Josephson array at offset charge 1/2 on the body-centred cubic lattice: moment bootstrap

On the infinite body-centred cubic lattice, each site has a phase θ and an integer charge n = −i∂/∂θ. A site has 8 neighbours. With ν = n − 1/2 and θ_ij = θ_i − θ_j,
H = ½ Σ ν_i² − (1/8) Σ_⟨ij⟩ cos θ_ij.
Bound the ground-state energy per site, e.

Bounds and proved ranges are rounded outwards (lower ends down, upper ends up). Gaps come from the rounded bounds.

A first lower bound is an uncertainty relation. Let C + iS = (1/8) Σ_j exp i(θ − θ_j) around a site, so that C² + S² ≤ 1. For A = ν − i(0.6)S, A†A ≥ 0 reads ν² ≥ 0.6C − 0.36S². A site's energy is at least ½ν² − ½C ≥ 0.18C² − 0.2C − 0.18, so e ≥ −53/225. Using instead ν² ≥ 1/4 and C ≤ 1 gives −3/8.

Trial states give the upper bounds −0.0653 from a mean-field product with ⟨n⟩ = 0.50 and |⟨exp iθ⟩| = 0.70; −0.0668 from a product of clusters of 4 sites.

The bootstrap works with the moments of a large periodic lattice's ground state, which stays a ground state when averaged over the space group, complex conjugation, the global phase and (θ, ν) → (−θ, −ν). Let 1 be a neighbour of site 0, with a prime for another such neighbour, and average over the choices. Products are Weyl-ordered. Then
e = ½⟨ν²⟩ − ½⟨cos(θ₀ − θ₁)⟩.
Minimizing this under constraints that the ground state obeys gives a lower bound. For any operators O, the matrix ⟨O†O′⟩ is positive (positivity), and ⟨[H, O]⟩ = 0 (stationarity). As no O can lower the energy, the matrix G(O, O′) = ½⟨O†[H, O′] + O′†[H, O]⟩ is positive too (stability). For example,
⟨[H, ν₀ exp i(θ₀ − θ₁)]⟩ = −1/16 − (7/16)⟨cos(θ₁ − θ₁′)⟩ − ⟨ν₀ν₁ cos(θ₀ − θ₁)⟩ + ⟨ν₀² cos(θ₀ − θ₁)⟩ + (1/16)⟨cos(2θ₀ − 2θ₁)⟩ + (7/16)⟨cos(2θ₀ − θ₁ − θ₁′)⟩ = 0
G(ν, ν) = ½⟨cos(θ₀ − θ₁)⟩
G(exp(iθ), exp(iθ)) = 1/2
G(ν exp(iθ), ν exp(iθ)) = 1/8 + (3/2)⟨ν²⟩ + ½⟨cos(θ₀ − θ₁)⟩
G(exp(iθ), ν exp(iθ)) = 1/4 + ⟨ν²⟩

The first rung is positivity for the operators 1, ν₀, and ν_j and exp ±iθ_0j for the 8 neighbours j of site 0. Later rungs add stationarity and stability, which grow with the moments in use, and these groups of operators (not counting any that the first rung has):
phases (9 operators): exp iθ within one step
two-step (108 operators): exp iθ_ik for two-step paths ijk that contain site 0
doubles (16 operators): exp 2iθ_ij on bonds at site 0
kicks (50 operators): exp iθ_i times 1, ν_i, ν_j or exp iθ_ij on the same bonds
currents (32 operators): ν_i exp ±iθ_ij there
integers: ⟨O†N(N − 1)O′⟩ is positive for phase factors O, as N = n₀ or n₀ + n_j is a whole number
Each dual certificate is checked in interval arithmetic. Its residual is controlled by a priori bounds from ⟨ν²⟩ ≤ 1.3, which holds because e is at most the energy of n = 0.

Each row keeps the earlier constraints. Where there was a choice, the first column shows the gap that each candidate would leave, and the best was taken. Gaps to −0.0668 are relative to the best trial state's gain over the state n = 0, which is 1/8 + 0.0668 = 0.1918.
gap if added | added | moments | largest matrix | e ≥ | gap | seconds (other candidates excluded)
– | first rung | 13 | 26 | −0.1787 | 58% | 0.01
phases 58%, two-step 42%, doubles 38%, kicks 27%, currents 27%, integers 56%, stationarity 58%, stability 58% | kicks | 40 | 50 | −0.1194 | 27% | 0.05
phases 27%, two-step 27%, doubles 27%, currents 27%, integers 26%, stationarity 27%, stability 27% | integers | 87 | 50 | −0.1160 | 26% | 0.09
phases 26%, two-step 26%, doubles 26%, currents 20%, stationarity 25%, stability 24% | currents | 90 | 58 | −0.1058 | 20% | 0.1
phases 20%, two-step 15%, doubles 19%, stationarity 19%, stability 19% | two-step | 496 | 166 | −0.0956 | 15% | 2
phases 15%, doubles 14%, stationarity 15%, stability 15% | doubles | 525 | 182 | −0.0943 | 14% | 2
phases 14%, stationarity 14%, stability 14% | stationarity | 525 | 182 | −0.0938 | 14% | 2
phases 14%, stability 14% | stability | 764 | 182 | −0.0936 | 14% | 7
– | phases | 764 | 182 | −0.0936 | 14% | 8
The last rung has 37 stationarity equations. Its gap is 22% without currents, 19% without integers, 17% without two-step, 15% without doubles and still 14% without any one of stationarity, stability, kicks or phases.

Some optimal moments of the first and last rungs follow. They are uncertified, and quantities at an optimum use their unrounded values. Extremizing a moment on the last rung, with the energy held below the best trial state's, proves a range for it. A dash marks a first-rung moment that isn't in e, or a range that wasn't calculated.
moment | first rung | last rung | proved range
⟨ν²⟩ | 0.19 | 0.35 | 0.30 to 0.45
⟨cos(θ₀ − θ₁)⟩ | 0.55 | 0.53 | 0.43 to 0.59
⟨ν₀ν₁⟩ | – | −0.04 | −0.11 to 0.06
⟨cos(2θ₀ − 2θ₁)⟩ | – | 0.073 | –
At the last optimum, G(exp(iθ), ν exp(iθ))² ≤ G(exp(iθ), exp(iθ)) G(ν exp(iθ), ν exp(iθ)) reads 0.598² ≤ 0.500 × 0.914. In all, −0.0936 ≤ e ≤ −0.0668. Fitted to the last rung's moments, the operator A ≈ ν₀ − 0.18i Σ_j sin θ_0j + 0.066i Σ_j sin 2θ_0j has ⟨A†A⟩ = 0.011 before rounding, against 0.35 for its first term alone, so its square is a nearly tight constraint.

With kicks, integers, currents, two-step and doubles added, at other Josephson couplings:
factor | e ≥ | trial state's e | ⟨ν²⟩
1/4 | 0.0821 | 0.0893 | 0.249 to 0.297
1/2 | 0.030 | 0.045 | 0.25 to 0.37
2 | −0.396 | −0.342 | 0.31 to 0.85
4 | −1.108 | −1.061 | 0.54 to 1.17